Order of two Bloch levels at k = (1/2, −1/2) in an oblique lattice with plane group p2

A particle in the infinite continuum has H = −∇² + V, with

V = C₁ + 0.3 C₂
C₁ = cos x
C₂ = cos(2x − y)

The coordinates are the phases bᵢ·r of the cell's reciprocal basis, so ∇² = ∂x² + 0.5∂x∂y + 1.25∂y², with energies in units of ħ²b₁²/2m. Reciprocal vectors G = (h, j) have integer entries, and |G|² = h² + 0.5hj + 1.25j².

At Bloch vector k = (1/2, −1/2), sector A is even under (x, y) → (−x, −y). Sector B is odd under (−x, −y). Bound their lowest levels, E_A and E_B, and Δ = E_B − E_A.

Bounds are rounded outwards (lower ones down, upper ones up). Percentages and bounds on Δ come from the printed numbers.

Term by term, V ≥ v = −(1×1 + 0.3×1) = −1.3.

Sector A has symmetrized waves of kinetic energy 0.4375, 0.6875, 2.1875, …, of which seven are needed.

function | kinetic energy t | mean square
f₁ = cos(x/2 − y/2) | 0.4375 | 1/2
f₂ = cos(x/2 + y/2) | 0.6875 | 1/2
f₃ = cos(3x/2 − y/2) | 2.1875 | 1/2
f₄ = cos(3x/2 + y/2) | 2.9375 | 1/2
f₅ = cos(3x/2 − 3y/2) | 3.9375 | 1/2
f₆ = cos(5x/2 − y/2) | 5.9375 | 1/2
f₇ = cos(5x/2 − 3y/2) | 7.1875 | 1/2

C₁f₁ = (1/2) f₂ + (1/2) f₃
C₂f₁ = (1/2) f₃ + (1/2) f₇
Vf₁ = 0.5 f₂ + 0.65 f₃ + 0.15 f₇
C₁f₂ = (1/2) f₁ + (1/2) f₄
C₂f₂ = (1/2) f₅ + (1/2) f₆
Vf₂ = 0.5 f₁ + 0.5 f₄ + 0.15 f₅ + 0.15 f₆

So f₁ has energy θ = 0.4375, and squared couplings (after normalization) w₂ = 0.5² = 0.25, w₃ = 0.65² = 0.4225 and w₇ = 0.15² = 0.0225. Orthogonal to f₁ and f₂, H ≥ t + v ≥ 2.1875 − 1.3 = 0.8875. So E = −0.26 is a lower bound if the Schur complement of H − E on f₁ and f₂ is nonnegative. Each other function lowers that by at most the product of its couplings over t + v − E, which leaves 1/2 × [[a, b], [b, c]], with
a = 0.6975 − 0.4225/1.1475 − 0.0225/6.1475 ≥ 0.325
c = 0.9475 − 0.25/1.8975 − 0.0225/2.8975 − 0.0225/4.8975 ≥ 0.803
b = 0.5
As a > 0 and ac ≥ b², E_A ≥ −0.26. From above, f₁ + u f₂ has energy (0.4375 + u + 0.6875 u²)/(1 + u²), and u = −0.78 gives E_A ≤ 0.05.

Sector B starts at t = 0.4375, 0.6875, 2.1875, …, of which seven are needed.

function | t | mean square
g₁ = sin(x/2 − y/2) | 0.4375 | 1/2
g₂ = sin(x/2 + y/2) | 0.6875 | 1/2
g₃ = sin(3x/2 − y/2) | 2.1875 | 1/2
g₄ = sin(3x/2 + y/2) | 2.9375 | 1/2
g₅ = sin(3x/2 − 3y/2) | 3.9375 | 1/2
g₆ = sin(5x/2 − y/2) | 5.9375 | 1/2
g₇ = sin(5x/2 − 3y/2) | 7.1875 | 1/2

C₁g₁ = −(1/2) g₂ + (1/2) g₃
C₂g₁ = −(1/2) g₃ + (1/2) g₇
Vg₁ = −0.5 g₂ + 0.35 g₃ + 0.15 g₇
C₁g₂ = −(1/2) g₁ + (1/2) g₄
C₂g₂ = −(1/2) g₅ + (1/2) g₆
Vg₂ = −0.5 g₁ + 0.5 g₄ − 0.15 g₅ + 0.15 g₆

Here θ = 0.4375, and w₂ = 0.5² = 0.25, w₃ = 0.35² = 0.1225 and w₇ = 0.15² = 0.0225. Keeping g₁ and g₂, with E = −0.1 below 2.1875 − 1.3:
a = 0.5375 − 0.1225/0.9875 − 0.0225/5.9875 ≥ 0.409
c = 0.7875 − 0.25/1.7375 − 0.0225/2.7375 − 0.0225/4.7375 ≥ 0.63
b = −0.5
As a > 0 and ac ≥ b², E_B ≥ −0.1. From above, g₁ + u g₂ has energy (0.4375 − u + 0.6875 u²)/(1 + u²), and u = 0.78 gives E_B ≤ 0.05.

So far −0.15 ≤ Δ ≤ 0.31, which leaves the order open. Now let P project on a sector's n functions of least kinetic energy, listed above or not. Ritz's upper bound ignores the rest. Schur's lower bound keeps the couplings to them, but lowers V to −1.3 among them. Aronszajn's lowers W = V + 1.3 ≥ 0 to WP(PWP)⁻¹PW, and also bounds the second level, which Temple's inequality needs.

sector | n | Ritz (upper) | Schur | Aronszajn | Temple | (upper − best lower)/splitting | time
A | 1 | 0.44 | −0.86 | −0.66 | no bound | 1259% | 3 ms
A | 3 | −0.076 | −0.134 | −0.126 | −0.226 | 57% | 3 ms
A | 7 | −0.103 | −0.115 | −0.114 | −0.164 | 13% | 3 ms
A | 16 | −0.11213 | −0.11240 | −0.11239 | −0.11504 | 0.30% | 4 ms
A | 36 | −0.11237346 | −0.11237349 | −0.11237349 | −0.11237414 | 3.4×10⁻⁵% | 5 ms
B | 1 | 0.44 | −0.83 | −0.66 | no bound | 1259% | 3 ms
B | 3 | 0.012 | −0.052 | −0.043 | −0.116 | 63% | 3 ms
B | 7 | −0.0220 | −0.0257 | −0.0255 | −0.0436 | 4.0% | 3 ms
B | 16 | −0.024901 | −0.025004 | −0.025002 | −0.026054 | 0.12% | 3 ms
B | 36 | −0.02499290 | −0.02499292 | −0.02499292 | −0.02499313 | 2.3×10⁻⁵% | 5 ms

Hence 0.08738054 ≤ Δ ≤ 0.08738059, and A is lower. Among all the levels at this k (uncertified), E_A is band 1 and E_B is band 2.

First-order perturbation theory gives Δ = 0, missing the splitting. Second order gives 0.4375 − 0.25/0.25 − 0.4225/1.75 − 0.0225/6.75 ≈ −0.807 for A, which is provably too low, by about 795% of |Δ|. For B it gives 0.4375 − 0.25/0.25 − 0.1225/1.75 − 0.0225/6.75 ≈ −0.636, which is provably too low, by about 699% of |Δ|.

Against E_A ≈ −0.11237, at n = 7 the Ritz value, −0.10305, is 0.00932 too high and the Schur bound, −0.11464, is 0.00227 too low. The omitted part of the state has mean kinetic energy 6.3 and mean potential −0.1 (uncertified), where the bound assumes −1.3. Giving every omitted function the least of their kinetic energies, 5.9375, makes the Schur bound −0.11566, which multiplies its error by 1.4.